A strict-correlation bound on the ground state of six electrons hopping on 5 sites of a simple cubic lattice

A finite lattice model has six spin-½ electrons, at most two per site. The sites are A (0,0,0), B (0,1,0), C (0,1,1), D (0,2,1), E (0,2,2). The softened Coulomb pair energy 500/√(r² + 4) is rounded to w = 224, 204, 167, 144 at squared distances r² = 1, 2, 5, 8. A pair on one site has w = 250. An attraction −w to each of A, C and E (−250 on the site itself) gives the rounded site energies v = A −598, B −615, C −658, D −615, E −598. With n_i counting the particles on site i, the Hamiltonian is Ĥ = T + Σ v_i n_i + W, where W is the total repulsion and T hops with amplitude −t = −20 along the bonds AB, BC, CD, DE. E₀ is its lowest eigenvalue.

Bounds are rounded outwards (lower ones down, upper ones up). Gaps come from the printed numbers.

The pair energies are
    A   B   C   D   E
A 250 224 204 167 144
B     250 224 204 167
C         250 224 204
D             250 224
E                 250

Upper bounds. Without hopping, the best configuration (list of occupied sites) is AABDEE, with repulsion 2844 and site energy −3622, so E₀ ≤ −778. A trial vector from diagonalizing 100 states of least |S_z| gives E₀ ≤ −835.74, with ⟨n⟩ = A 1.89, B 0.61, C 1.01, D 0.61, E 1.89 (rounding makes them total 6.01). Gaps are relative to the 57.74 that hopping gains.

Lower bounds. For any potential u, Ĥ = (T + Σ (v_i + u_i) n_i) + (W − Σ u_i n_i). The first part describes free fermions, and is at least the sum of its lowest filled levels, which are rounded down here. The second is classical, and is at least its minimum over the 45 configurations.
1. Take u = 0. The filled levels sum to −2·673.15 − 2·628.24 − 2·616.83 = −3836.44. The classical minimum is 2844, at AABDEE. So E₀ ≥ −992.44 (gap 271%).
2. Take u = −v, which leaves bare hopping. The filled levels sum to −2·34.65 − 2·20.00 + 2·0.00 = −109.30. The classical minimum is 2844 − 3622 = −778, at AABDEE. So E₀ ≥ −887.30 (gap 89%).
3. Take the mean field of the trial occupations, Σ_{j≠i} w_ij ⟨n_j⟩ + 125⟨n_i⟩, rounded and shifted: u = (0, 213, 218, 213, 0). The filled levels sum to −2·600.08 − 2·600.02 − 2·454.48 = −3309.16. The classical minimum is 3358 − 1288 = 2070, at BBCCDD. So E₀ ≥ −1239.16 (gap 699%).
4. Maximize over u, which is Kohn–Sham theory with the strictly correlated functional, and round: u = (0, 66, 120, 66, 0). The filled levels sum to −2·606.69 − 2·605.13 − 2·565.62 = −3554.88. The classical minimum is 2898 − 186 = 2712, at AABCEE (tied with AABDEE, AACCDE, AACDDE, AACDEE, ABBCEE and ABCCEE). So E₀ ≥ −842.88 (gap 12%).

Before u is rounded, mixtures of the free ground states and of the classical minima share one density, A 1.86, B 0.68, C 0.92, D 0.68, E 1.86 (uncertified). The determinant of the filled levels is itself a trial state, with energy at most −831.6. The gap of 7.14 has two sources: the trial vector lies 2.29 above step 4's sum of levels and 4.85 above its classical minimum. Eight of the vector's likeliest configurations are
configuration | repulsion W | Σu | W − Σu above its minimum | probability
AABCEE | 2898 | 186 | 0 | 0.210
AACDEE | 2898 | 186 | 0 | 0.210
AACCEE | 2958 | 240 | 6 | 0.173
AABDEE | 2844 | 132 | 0 | 0.159
AABCDE | 2975 | 252 | 11 | 0.033
ABCDEE | 2975 | 252 | 11 | 0.033
AACCDE | 3018 | 306 | 0 | 0.030
ABCCEE | 3018 | 306 | 0 | 0.030

Changing the hopping, with u optimized anew and each gap relative to that hopping's gain:
t | E₀ ≥, with u = 0 | E₀ ≥, best u | E₀ ≤ | gap
5 | −937.6 | −786.09 | −783.33 | 52%
15 | −970.7 | −821.55 | −815.39 | 16%
20 | −992.5 | −842.88 | −835.74 | 12%
50 | −1142.8 | −989.56 | −977.55 | 6.0%
100 | −1410.4 | −1254.37 | −1237.31 | 3.7%
300 | −2499.3 | −2339.19 | −2317.55 | 1.4%